Quantum Max Cut on a graph with 8 vertices and 17 edges

On 8 qubits, hᵢⱼ = (1 − SWAPᵢⱼ)/2 projects on a singlet. Bound the top eigenvalue λ of Σ hᵢⱼ over the 17 edges 1–2, 1–4, 1–5, 1–8, 2–3, 2–4, 2–6, 3–4, 3–6, 3–7, 4–5, 4–8, 5–6, 5–7, 6–7, 6–8, 7–8.

Bounds are rounded outwards (lower ones down, upper ones up). Percentages come from the printed bounds, and the share of λ that the matching achieves is rounded down.

Any state's score bounds λ from below. A maximum cut, {1,4,6,7} | {2,3,5,8}, misses 1–4, 2–3, 6–7, and scores 14/2 as a product state. Singlets on the matching 1–8, 2–6, 3–7, 4–5 leave 1/4 on the other edges, and score 4 + 13/4 = 7.25.

From above, a star of d edges has Σh ≤ (d+1)/2, so the positive parts of 2⟨h⟩ − 1 form a fractional matching. Its dual, yᵢ + yⱼ ≥ 1 with y = 1/2 on every vertex, gives λ ≤ (17 + 4)/2 = 10.5.

Squares of Hermitian operators are nonnegative, and expand by h² = h and {hᵢⱼ, hᵢₖ} = (hᵢⱼ + hᵢₖ − hⱼₖ)/2. Images are under the 4 symmetries generated by (5 8) and (1 7)(2 3)(4 6).
  (2 − (h₁₂ + h₁₄ + h₁₅ + h₁₈))² = 4 − 1.5(h₁₂ + h₁₄ + h₁₅ + h₁₈) − 0.5(h₂₄ + h₂₅ + h₂₈ + h₄₅ + h₄₈ + h₅₈), weight 222, 2 images
  (6 − 3(h₁₂ + h₂₆) − 2(h₂₃ + h₂₄))² = 36 − 16.5(h₁₂ + h₂₆) − 12(h₂₃ + h₂₄) − 3(h₁₃ + h₁₄ + h₃₆ + h₄₆) − 4.5h₁₆ − 2h₃₄, weight 24, 2 images
  (7 − 3(h₁₂ + h₂₄) − 2h₂₃ − 4h₂₆)² = 49 − 19.5(h₁₂ + h₂₄) − 14h₂₃ − 24h₂₆ − 3(h₁₃ + h₃₄) − 4.5h₁₄ − 6(h₁₆ + h₄₆) − 4h₃₆, weight 8, 2 images
  (5 − 2(h₁₄ + h₂₄ + h₃₄ + h₄₅ + h₄₈))² = 25 − 8(h₁₄ + h₂₄ + h₃₄ + h₄₅ + h₄₈) − 2(h₁₂ + h₁₃ + h₁₅ + h₁₈ + h₂₃ + h₂₅ + h₂₈ + h₃₅ + h₃₈ + h₅₈), weight 37, 2 images
  (5 − 2(h₁₅ + h₄₅ + h₅₆ + h₅₇))² = 25 − 10(h₁₅ + h₄₅ + h₅₆ + h₅₇) − 2(h₁₄ + h₁₆ + h₁₇ + h₄₆ + h₄₇ + h₆₇), weight 55, 2 images
The weighted sum is ≥ 0, with constant 2×222×4 + 2×24×36 + 2×8×49 + 2×37×25 + 2×55×25 = 8888. Dropping non-edges, each coefficient of −h should reach 957:
  1–2, 3–7: 222×1.5 + 24×16.5 + 8×19.5 + 37×2 = 959
  1–4, 6–7: 222×1.5 + 24×3 + 8×4.5 + 37×8 + 2×55×2 = 957
  1–5, 1–8, 5–7, 7–8: 222×1.5 + 37×2 + 55×10 = 957
  2–3: 2×24×12 + 2×8×14 + 2×37×2 = 948, short by 9
  2–4, 3–6: 222×0.5 + 24×12 + 24×3 + 8×19.5 + 8×4 + 37×8 = 955, short by 2 each
  2–6, 3–4: 24×16.5 + 24×2 + 8×24 + 8×3 + 37×8 = 956, short by 1 each
  4–5, 4–8, 5–6, 6–8: 222×0.5 + 37×8 + 55×10 = 957
Since h ≤ 1, λ ≤ (8888 + 15)/957 < 9.3031.

Diagonalization certifies 8.98774 ≤ λ ≤ 8.98775. Measured from the lower end, the stars are 17% off and these squares 3.5%. At level k of a hierarchy, a semidefinite program finds the best sum of squares of degree-k polynomials in Paulis or swaps:
  Pauli level 1 (13 moments): λ ≤ 12.5001, 39% off
  swap level 1 (88 moments): λ ≤ 8.9917, 0.044% off
  Pauli level 2 (88 moments): λ ≤ 8.98837, 0.0070% off
  swap level 1 plus products of two edges (225 moments, 0.3 s): λ ≤ 8.98775, <0.001% off

Total spin 4 scores 0. For each lower total spin S, the top eigenvalue, and its bound from swap level 1 with ⟨hS²⟩ = S(S+1)⟨h⟩ imposed:
  S = 3, irrep [7,1], dimension 8 − 1 = 7: x/2 ≈ 3.671, where x³ − 16x² + 81x − 128 = 0; bound 3.672
  S = 2, irrep [6,2], dimension 28 − 8 = 20: 6.360; bound 6.398
  S = 1, irrep [5,3], dimension 56 − 28 = 28: 8.095; bound 8.144
  S = 0, irrep [4,4], dimension 70 − 56 = 14: 8.988; bound 8.990
Only S = 0 has a bound reaching λ.

By the printed squares alone, the matching achieves 7.25/9.3031 ≥ 77.9% of λ.